Replacing the long-range repulsion in the anion of pyrazole by a short-range lower bound

The neutral parent is C₃H₄N₂, with the SMILES c1cn[nH]c1. Its five heavy atoms, numbered in that order, have one π orbital each, and the five bonds are 1–2–3–4–5 and 1–5. The Hamiltonian is H = −t Σ hᵢⱼ + Σ εᵢnᵢ + U Σ nᵢ↑nᵢ↓ + Σ Vᵢⱼ(nᵢ − zᵢ)(nⱼ − zⱼ), where hᵢⱼ = Σσ (c†ᵢσ cⱼσ + h.c.) hops along a bond. Here t = 2.4 eV and U = 8 eV. The site energy εᵢ is −2 eV on nitrogen 3, −8 eV on nitrogen 4, and 0 elsewhere. The core charge zᵢ is 2 on atom 4, and 1 elsewhere. The geometry is idealized as flat, with bonds of 1.4 Å and regular rings. The last sum has each pair of atoms once. At r Å apart, Vᵢⱼ is the screened form U/(2√(1 + 0.6117r²)) rounded to 0.01 eV, which at the shortest distances gives 2.70 eV at 1.40 Å and 1.97 eV at 2.265 Å.

E₀ is the lowest energy of this finite Pariser–Parr–Pople model with seven π electrons. How much of the repulsion can a short-range model keep, while staying below it as an operator?

Bounds are rounded outwards (lower ones down, upper ones up), and the uniform repulsion W is rounded down. Errors come from the printed numbers, and those marked ≤ are rounded up.

Up to one-body terms the repulsion is ½Σᵢⱼ Vᵢⱼnᵢnⱼ, with Vᵢᵢ = U. Its rows are:
atom 1: 8.00, 2.70, 1.97, 1.97, 2.70
atom 2: 2.70, 8.00, 2.70, 1.97, 1.97
atom 3: 1.97, 2.70, 8.00, 2.70, 1.97
atom 4: 1.97, 1.97, 2.70, 8.00, 2.70
atom 5: 2.70, 1.97, 1.97, 2.70, 8.00

Put xᵢ = nᵢ − ρᵢ, with ρ = (1.17, 1.19, 1.56, 1.81, 1.27) rounded from the density of H's numerical ground state, so that Σxᵢ = 0; all eigenvalues below are on such neutral vectors. If V − W is positive semidefinite on them, dropping ½x·(V − W)x can only lower the energy. This is Onsager's argument, and it leaves the repulsion W and a one-body potential. The simpler model's ground state, tried in the full H, also gives an upper bound. A uniform on-site W can be as large as V's least eigenvalue, 4.849 eV. With W = 4.84 eV, the dropped term's mean in H's numerical ground state is spread over V's eigenvectors as follows.

eigenvalue v | ⟨x²⟩ along it | ½(v − 4.84)⟨x²⟩
4.849 (2 modes together) | 0.9313 | 0.004
6.481 (2 modes together) | 0.5062 | 0.415

A small semidefinite program then chooses, for each of two ranges, a W that is positive semidefinite on neutral vectors and makes that mean nearly least, and V − W ⪰ 0 is checked exactly after rounding. The table has each entry where some W isn't 0.

atom or pair | V | W on-site | W up to one bond
1 | 8.00 | 4.74 | 6.03
2 | 8.00 | 4.82 | 6.03
3 | 8.00 | 4.95 | 6.03
4 | 8.00 | 4.66 | 6.03
5 | 8.00 | 5.00 | 6.03
1–2 | 2.70 | 0 | 0.73
1–5 | 2.70 | 0 | 0.73
2–3 | 2.70 | 0 | 0.73
3–4 | 2.70 | 0 | 0.73
4–5 | 2.70 | 0 | 0.73

Each interacting model's energy is certified by Cholesky factorization in every spin sector, in about 0.01 s. The best determinant found gives −11.0371 eV, which is 0.4543 eV above the last row's upper bound. Errors are measured from that bound, as shares of this correlation energy.

W | largest eigenvalue of V − W | dropped term's mean in H's state | Σ⟨nᵢ↑nᵢ↓⟩ in the simpler model | E₀ ≥ | E₀ ≤ | lower bound's error
none (Hartree) | 6.48 | 3.898 | 2.43 | −15.9922 | −10.7578 | 991%
uniform on-site | 1.64 | 0.419 | 2.29 | −11.9269 | −11.4742 | 96%
on-site | 1.74 | 0.416 | 2.29 | −11.9236 | −11.4746 | 95%
up to one bond | 0.00 | 0.000 | 2.27 | −11.4915 | −11.4914 | ≤0.03%
all of V | 0.00 | 0.000 | 2.27 | −11.4915 | −11.4914 | –

Cutting V off in the fluctuations x, while keeping the one-body potential, isn't safe. Taking U alone or U and the bonds' Vᵢⱼ as W leaves least eigenvalues of −3.15 and −3.19 eV in V − W, and gives energies of about −9.779 and −11.323 eV, both above E₀.